A particle in a polyiamond of 25 triangles

·· ·· ·· ▼A ▲B ·· ▲C ·· ··
▼D ▲E ·· ▲F ▼G ▲H ▼I ·· ··
▲J ▼K ▲L ▼M ▲N ▼O ▲P ▼Q ▲R
▼S ▲T ▼U ▲V ▼W ▲X ▼Y ·· ··

These equilateral triangles of side 1 are joined along their common edges. Bound the lowest eigenvalue λ₁ of the continuum −∇² with hard walls. Then enclose the next levels.

Bounds are rounded outwards (lower ones down, upper ones up), and the tabulated levels μ are rounded down. Gaps and ratios come from the printed bounds.

The area is 25√3/4, so Faber–Krahn gives λ₁ ≥ 1.678. Along the three lattice directions, chord lengths ℓ are at most (5, 4, 4) in O; (5, 4, 3) in L, M and N; (4, 4, 3) in U, V and W. Each chord costs at least π²/ℓ², |∇ψ|² is 2/3 of the three squared derivatives' sum, and no triangle, listed or not, has a smaller Σ1/ℓ² than the first, so λ₁ ≥ (2π²/3)(1/25 + 1/16 + 1/16) ≥ 1.085.

Crouzeix–Raviart functions are linear on each triangle and match only at edge midpoints. Their lowest level μ obeys μu = 16u − 4s, where s sums u over the other edges of an edge's two triangles. By Collatz–Wielandt, the largest s/u for any positive u on the 28 inner edges bounds μ from below:

edge | u | s | s/u ≤
AB | 10 | 33 | 3.300
BG | 33 | 10 + 45 + 58 = 113 | 3.425
CI | 13 | 43 | 3.308
DE | 9 | 28 | 3.112
EK | 28 | 9 + 29 + 58 = 96 | 3.429
FG | 45 | 33 + 63 + 58 = 154 | 3.423
FM | 63 | 45 + 80 + 92 = 217 | 3.445
GH | 58 | 33 + 45 + 43 + 77 = 198 | 3.414
HI | 43 | 13 + 58 + 77 = 148 | 3.442
HO | 77 | 58 + 43 + 93 + 71 = 265 | 3.442
JK | 29 | 28 + 13 + 58 = 99 | 3.414
JS | 13 | 29 + 14 = 43 | 3.308
KL | 58 | 28 + 29 + 80 + 63 = 200 | 3.449
LM | 80 | 63 + 58 + 63 + 92 = 276 | 3.450
LU | 63 | 58 + 80 + 35 + 43 = 216 | 3.429
MN | 92 | 63 + 80 + 93 + 81 = 317 | 3.446
NO | 93 | 77 + 92 + 81 + 71 = 321 | 3.452
NW | 81 | 92 + 93 + 49 + 45 = 279 | 3.445
OP | 71 | 77 + 93 + 35 + 38 = 243 | 3.423
PQ | 35 | 71 + 38 + 11 = 120 | 3.429
PY | 38 | 71 + 35 + 25 = 131 | 3.448
QR | 11 | 35 | 3.182
ST | 14 | 13 + 35 = 48 | 3.429
TU | 35 | 63 + 14 + 43 = 120 | 3.429
UV | 43 | 63 + 35 + 49 = 147 | 3.419
VW | 49 | 81 + 43 + 45 = 169 | 3.449
WX | 45 | 81 + 49 + 25 = 155 | 3.445
XY | 25 | 38 + 45 = 83 | 3.320

So μ ≥ 16 − 4×107/31 = 68/31, from NO. Liu's bound 1/λ₁ ≤ 1/μ + (0.1893h)² allows for what such functions miss on triangles of side h. With h = 1 it gives λ₁ ≥ 2.033. From above, take a continuous piecewise linear ψ with these values on the lattice with h = 1/2, where dots lie on the wall:

             ·   ·   ·       ·
               ·   1   ·   ·   ·
 ·   ·   ·       ·   4   ·   1   ·
   ·   1   ·   ·   8   9   4   ·
     ·   3   ·  12  16  12   ·   ·   ·
   ·   5   9  15  20  19  12   4   1   ·
 ·   3   9  14  18  19  15   8   ·   ·   ·
   ·   4   7  10  12  11   7   ·
     ·   ·   ·   ·   ·   ·   ·

With Σψ² = 3725 and Σψψ′ = 9221 over neighbouring pairs, λ₁ ≤ 32(11175 − 9221)/(11175 + 9221) ≤ 3.066. On finer meshes, the same two methods give:

h | edges | μ | lower | upper | gap/upper | time
1/2 | 131 | 2.541 | 2.484 | 3.057 | 19% | 8 ms
1/4 | 562 | 2.664 | 2.648 | 2.856 | 7.3% | 20 ms
1/8 | 2324 | 2.714 | 2.709 | 2.790 | 2.9% | 50 ms
1/16 | 9448 | 2.7343 | 2.733 | 2.766 | 1.2% | 0.6 s (also bounding λ₂ to λ₉)

The finest mesh also proves λ₂ ≥ ρ = 4.99. For a normalized trial state u of energy Λ < ρ and a field σ with div σ = −Λu, let η² = ∫|σ − ∇u|². Lehmann–Goerisch gives 1/λ₁ ≤ 1/Λ + ρη²/(Λ²(ρ − Λ)).

degree | triangles | η² | lower | upper Λ | gap/upper | time
2 | 100 | 0.058 | 2.66 | 2.79 | 4.7% | 10 ms
4 | 100 | 0.015 | 2.725 | 2.759 | 1.2% | 20 ms
2 | 236, graded | 0.0082 | 2.738 | 2.757 | 0.69% | 10 ms
4 | 372, graded | 7.1×10⁻⁵ | 2.74900 | 2.749161 | 0.0059% | 40 ms

With λ₆ ≥ 12.7 and five trial states of degree 4, the matrix form of the same bound gives:

level | Liu, h = 1/16 | lower | upper | upper over λ₁'s
2 | 4.995 | 5.02228 | 5.02267 | 1.83
3 | 7.121 | 7.15565 | 7.15622 | 2.60
4 | 8.514 | 8.55203 | 8.55274 | 3.11
5 | 11.47 | 11.5498 | 11.5568 | 4.20